Sharing out the kinetic energy in H₅⁴⁺ as a centred square

Nucleus 1 (charge 1) is at (0,0,0); nuclei 2–5 (charge 1) are at height z = 0, 2.5 from the z axis, at azimuths 0°, 90°, 180° and 270°. They are held fixed. An electron in ℝ³, at distances r₁, …, r₅ from them, has H = −½Δ − 1/r₁ − … − 1/r₅ in atomic units. How well do fragments of fewer than 5 nuclei bound its ground energy E from below?

Bounds are rounded outwards (lower ones down, upper ones up). Gaps, and the percentages of them closed, come from the printed bounds.

The point group D₄h makes the sites within {2–5} equivalent. The distances are
site | to 1 | to 2 | to 3 | to 4 | to 5
1 | 0 | 2.5 | 2.5 | 2.5 | 2.5
2 | 2.5 | 0 | 3.54 | 5 | 3.54

If H is an average of Hamiltonians with charges on fewer sites, E is at least the average of their ground energies, since H's ground state is a trial state for each of these fragments. If each fragment's weight is shared among its images under D₄h, it's enough to match the total charges 1 on {1} and 4 on {2–5}. Single atoms do best with charge 5 each and the weights 1/5 and 4/5, which gives E ≥ −12.5. For more sites, a search with linear programs picks weights, and charges in steps of 0.5. Pairs are certified in spheroidal coordinates, larger fragments by Birman–Schwinger.

With nearest-neighbour pairs:
−½Δ − 1/r₁ − 4/r₂ (sites 2.5 apart) ≥ −8.401, weight 1
Its images average to H, so E ≥ −8.401.

With all pairs:
−½Δ − 2.5/r₁ − 2.5/r₂ (sites 2.5 apart) ≥ −4.188, weight 2/5
−½Δ − 2.5/r₂ − 2.5/r₄ (sites 5 apart) ≥ −3.626, weight 3/5
The charges add up: (2/5)(2.5) = 1 on {1}; (2/5)(2.5) + (3/5)(5) = 4 on {2–5}. So E ≥ −(2/5)(4.188) − (3/5)(3.626) ≥ −3.851.

With triples:
−½Δ − 1.5/r₁ − 1.5/r₂ − 1.5/r₄ (sites 2.5, 2.5, 5 apart) ≥ −2.371, weight 2/9
−½Δ − 2/r₁ − 2/r₂ − 2/r₄ ≥ −3.632, weight 1/3
−½Δ − 1.5/r₂ − 1.5/r₃ − 1.5/r₄ (sites 3.54, 5, 3.54 apart) ≥ −2.011, weight 4/9
The charges add up: (2/9)(1.5) + (1/3)(2) = 1 on {1}; (2/9)(3) + (1/3)(4) + (4/9)(4.5) = 4 on {2–5}. So E ≥ −(2/9)(2.371) − (1/3)(3.632) − (4/9)(2.011) ≥ −2.632.

With quadruples:
−½Δ − 1/r₁ − 1/r₂ − 1/r₃ − 1/r₄ (sites 2.5, 2.5, 2.5, 3.54, 5, 3.54 apart) ≥ −1.752, weight 1/3
−½Δ − 1/r₁ − 1.5/r₂ − 1.5/r₃ − 1.5/r₄ ≥ −2.515, weight 2/3
The charges add up: (1/3)(1) + (2/3)(1) = 1 on {1}; (1/3)(3) + (2/3)(4.5) = 4 on {2–5}. So E ≥ −(1/3)(1.752) − (2/3)(2.515) ≥ −2.261.

All 5 nuclei together, with 20 Sturmian shells each, give −2.1153 ≤ E ≤ −2.1138 in 2.3 s. Gaps are measured from −2.1138.
fragments | site sets tried | lower | gap/(−E) | previous gap closed | added time
atoms | 2 | −12.5 | 491% | – | –
nearest-neighbour pairs | 1 | −8.401 | 297% | 39% | 0.2 s
all pairs | 3 | −3.851 | 82% | 72% | 0.1 s
triples | 3 | −2.632 | 25% | 70% | 7.2 s
quadruples | 2 | −2.261 | 7.0% | 72% | 7.2 s

By weight, the chosen pairs are 4.00 apart, against 3.42 over all 10 pairs. Searching again without one pair and its equivalents takes −3.851 to −4.901 for {1,2} and −3.980 for {2,4}. The pair bound lets each fragment choose its own state, with these uncertified moments:
state | ⟨−½Δ⟩ | ⟨1/r⟩ at 1 | ⟨1/r⟩ at 2–5
{1,2}, charges 2.5, 2.5 | 2.90 | 1.42 | 1.42
{2,4}, charges 2.5, 2.5 | 3.12 | – | 1.35
all 5 | 0.56 | 0.999 | 0.419
On average they pay 3.03 of kinetic energy for 6.88 of attraction, where the real state pays 0.56 for 2.7.

The nuclei repel by at least 3.131, so the −2.632 from triples, unlike the atoms' bound, puts this geometry above −0.5, the energy of hydrogen and 4 distant bare nuclei.